Is there a gap in a four-state chain with the moves 01 ↔ 02, 03 ↔ 30, 10 ↔ 20 and 12 ↔ 21 ↔ 22?

Each site of an infinite chain has the states |0⟩, |1⟩, |2⟩, |3⟩, and H = Σhᵢ, where hᵢ acts on 2 consecutive sites as P₁ + P₂ + P₃ + P₄ + P₅, with orthogonal projectors on
P₁: 3|01⟩ + 2|02⟩
P₂: |03⟩ − |30⟩
P₃: 3|10⟩ − |20⟩
P₄: 2|12⟩ − |21⟩ + 2|22⟩
P₅: |23⟩
Bound Δ, the infimum of the positive spectrum over all finite defects and domain walls between zero-energy states.

All bounds are rounded outwards (lower ones down, upper ones up).

The moves conserve the counts N(1) + N(2) and N(3). Up to period 3, the repeating patterns on which no term acts are 0, 1, 3, 13, 113 and 133.

On 3 sites, h₁+h₂ splits the strings on which it acts into connected classes. Those with the lowest nonzero levels are:
010 020: [[207,21], [21,53]]/130, characteristic polynomial 130x² − 260x + 81, eigenvalues 0.386, 1.61
011 012 021 022: [[81,0,54,0], [0,133,−26,106], [54,−26,49,−26], [0,106,−26,88]]/117, characteristic polynomial x(x − 1)(9x² − 18x + 1), eigenvalues 0, (3 − 2√2)/3, 1, (3 + 2√2)/3
031 032 301 302: [[13,0,−13,0], [0,13,0,−13], [−13,0,31,12], [0,−13,12,21]]/26, characteristic polynomial x(x − 1)(2x² − 4x + 1), eigenvalues 0, (2 − √2)/2, 1, (2 + √2)/2
103 130 203 230: [[14,−5,−3,0], [−5,5,0,0], [−3,0,6,−5], [0,0,−5,15]]/10, characteristic polynomial 40x⁴ − 160x³ + 200x² − 80x + 9, eigenvalues 0.189, 0.415, 1.58, 1.81
112 121 122 211 212 221 222: [[4,−2,4,0,0,0,0], [−2,5,−2,−2,0,4,0], [4,−2,8,0,−2,0,4], [0,−2,0,1,0,−2,0], [0,0,−2,0,5,−2,2], [0,4,0,−2,−2,5,−2], [0,0,4,0,2,−2,8]]/9, characteristic polynomial x³(81x² − 108x + 31)(81x² − 216x + 139), eigenvalues 0 (×3), (6 − √5)/9, (6 + √5)/9, (12 − √5)/9, (12 + √5)/9
123 213 223: [[13,−2,4], [−2,1,−2], [4,−2,13]]/9, characteristic polynomial (x − 1)(9x² − 18x + 1), eigenvalues (3 − 2√2)/3, 1, (3 + 2√2)/3

Lower bounds. Let εₘ be the least nonzero level of m consecutive terms with open ends. Terms more than 1 apart commute, so their products are ≥ 0, and ‖h‖ ≤ 1. Squaring the block and adding its translates, as Knabe did, then gives Δ ≥ (mεₘ − 1)/(m − 1), which no length below makes positive. A semidefinite program also looks for a γ for which H² − γH splits into positive m-term pieces and positive distant products, so Δ ≥ γ.
m | largest matrix | εₘ ≥ | in the class of | unknowns in the program | γ | seconds
2 | 7 | 0.0571 | 011 | 5 | fails (≈ −0.68) | 0.04
3 | 15 | 0.00407 | 0110 | 70 | fails (≈ −0.097) | 0.1
4 | 31 | 0.00102 | 11123 | – | not run | 0.2
5 | 63 | 0.000192 | 111123 | – | not run | 0.4
6 | 127 | 0.00004 | 1111123 | – | not run | 1

Upper bounds. H maps a finite defect in such patterns only to other shapes and positions of it, and any positive level among these is at least Δ (z is the Bloch phase per step, tried at ±1). A search of hundreds of defects for low levels gave these examples:
- …000 1 333… and …000 2 333… form a closed class, which stays in place. On it 13H = [[9,6], [6,17]]. Here the lowest level is (13 − 2√13)/13 ≤ 0.4453.
- …000 1 000… and …000 2 000… form a closed class, which stays in place. On it 130H = [[207,21], [21,53]]. Here the lowest level is (130 − 7√130)/130 ≤ 0.3861.
- …000 3 000… only hops, in steps of 1. On it 2H = 2 − z − z⁻¹. Its rank is 0 at z = 1 but 1 at z = −1. So a band rises continuously from zero, as about 0.50 times the squared change in wave number.

Hence Δ = 0, and no block of any length could give a positive bound.